Replacing the long-range repulsion in a C₁₁H₁₁ radical with one square by a short-range lower bound

The molecule is C₁₁H₁₁, with the SMILES [CH2]C(=C)C=CC1=CC(=C)C1=C. Its 11 carbons, numbered in that order, have one π orbital each, and the 11 bonds are 1–2–3, 4–5–6–7–8–9, 10–11, 2–4, 6–10 and 8–10. The Hamiltonian is H = −t Σ hᵢⱼ + U Σ nᵢ↑nᵢ↓ + Σ Vᵢⱼ(nᵢ − 1)(nⱼ − 1), where hᵢⱼ = Σσ (c†ᵢσ cⱼσ + h.c.) hops along a bond. Here t = 2.4 eV and U = 11.26 eV. The geometry is idealized as flat, with bonds of 1.4 Å, regular rings, radial bonds from the rings and 120° angles in the chains; 1–2–4–5, 2–4–5–6 and 4–5–6–10 are trans. The last sum has each pair of atoms once. At r Å apart, Vᵢⱼ is Ohno's form U/√(1 + (Ur/14.4)²) rounded to 0.01 eV, which at the shortest distances gives 7.59 eV at 1.40 Å, 6.11 eV at 1.98 Å and 5.25 eV at 2.425 Å.

E₀ is the lowest energy of this finite Pariser–Parr–Pople model with 11 π electrons. How much of the repulsion can a short-range model keep, while staying below it as an operator?

Bounds are rounded outwards (lower ones down, upper ones up), and the uniform repulsion W is rounded down. Errors come from the printed numbers.

Up to one-body terms the repulsion is ½Σᵢⱼ Vᵢⱼnᵢnⱼ, with Vᵢᵢ = U. Some of its rows are:
atom 1: 11.26, 7.59, 5.25, 5.25, 3.67, 2.87, 2.60, 2.13, 1.79, 2.27, 2.00
atom 2: 7.59, 11.26, 7.59, 7.59, 5.25, 3.67, 3.08, 2.50, 2.03, 2.79, 2.44
atom 3: 5.25, 7.59, 11.26, 5.25, 4.68, 3.28, 2.65, 2.28, 1.87, 2.65, 2.46
atom 4: 5.25, 7.59, 5.25, 11.26, 7.59, 5.25, 4.30, 3.24, 2.50, 3.60, 2.93
atom 5: 3.67, 5.25, 4.68, 7.59, 11.26, 7.59, 4.99, 3.98, 2.91, 4.99, 3.98
atom 6: 2.87, 3.67, 3.28, 5.25, 7.59, 11.26, 7.59, 6.11, 3.98, 7.59, 4.99

Put xᵢ = nᵢ − 1, so that Σxᵢ = 0; all eigenvalues below are on such neutral vectors. If V − W is positive semidefinite on them, dropping ½x·(V − W)x can only lower the energy. This is Onsager's argument, and it leaves the repulsion W and a one-body potential. The simpler model's ground state, tried in the full H, also gives an upper bound. A uniform on-site W can be as large as V's least eigenvalue, 1.693 eV, whose charge pattern is (0.03, −0.11, 0.06, 0.16, −0.28, 0.50, −0.34, 0.44, −0.14, −0.51, 0.19). With W = 1.69 eV, the dropped term's mean in H's numerical ground state is spread over V's eigenvectors as follows.

eigenvalue v | ⟨x²⟩ along it | ½(v − 1.69)⟨x²⟩
1.693 | 0.6726 | 0.001
2.135 | 0.6275 | 0.140
2.670 | 0.5258 | 0.258
3.560 | 0.5228 | 0.489
4.133 | 0.4616 | 0.564
5.897 | 0.2487 | 0.523
6.320 | 0.2445 | 0.566
8.942 | 0.1465 | 0.531
10.599 | 0.1400 | 0.624
22.108 | 0.0387 | 0.395

A small semidefinite program then chooses, for each of three ranges, a W that is positive semidefinite on neutral vectors and makes that mean nearly least, and V − W ⪰ 0 is checked exactly after rounding. The longest-ranged W is not shown. The table has each entry where some W isn't 0.

atom or pair | V | W on-site | W up to one bond
1 | 11.26 | 6.07 | 4.26
2 | 11.26 | 0.33 | 5.24
3 | 11.26 | 5.33 | 6.45
4 | 11.26 | 2.85 | 4.38
5 | 11.26 | 1.15 | 3.37
6 | 11.26 | 1.32 | 3.26
7 | 11.26 | 3.11 | 4.40
8 | 11.26 | 0.06 | 3.38
9 | 11.26 | 5.08 | 5.62
10 | 11.26 | 0.44 | 3.39
11 | 11.26 | 5.16 | 5.77
1–2 | 7.59 | 0 | 1.69
2–3 | 7.59 | 0 | 2.27
2–4 | 7.59 | 0 | 1.68
4–5 | 7.59 | 0 | 0.80
5–6 | 7.59 | 0 | 1.13
6–7 | 7.59 | 0 | 0.90
6–10 | 7.59 | 0 | 0.52
7–8 | 7.59 | 0 | 0.78
8–9 | 7.59 | 0 | 1.26
8–10 | 7.59 | 0 | 0.83
10–11 | 7.59 | 0 | 1.43

Each interacting model's energy is certified by Barta's inequality in Lieb's cone of spin-reflection-positive states, in about 0.8 s. The best determinant found gives −20.486 eV, which is 1.518 eV above the last row's upper bound. Errors are measured from that bound, as shares of this correlation energy.

W | largest eigenvalue of V − W | dropped term's mean in H's state | Σ⟨nᵢ↑nᵢ↓⟩ in the simpler model | E₀ ≥ | E₀ ≤ | lower bound's error
none (Hartree) | 22.11 | 7.156 | 2.62 | −31.092 | −19.657 | 599%
uniform on-site | 20.42 | 4.091 | 2.29 | −26.940 | −20.882 | 325%
on-site | 19.54 | 2.726 | 2.05 | −25.229 | −21.344 | 212%
up to one bond | 14.92 | 1.325 | 1.96 | −23.491 | −21.801 | 98%
up to two bonds | 6.27 | 0.486 | 1.86 | −22.528 | −21.959 | 35%
all of V | 0.00 | 0.000 | 1.81 | −22.005 | −22.004 | –

Cutting V off in the fluctuations x, while keeping the one-body potential, isn't safe. Taking U alone or U and the bonds' Vᵢⱼ as W leaves least eigenvalues of −9.57 and −10.23 eV in V − W, and gives energies of about −12.824 and −29.515 eV, the first of which is above E₀.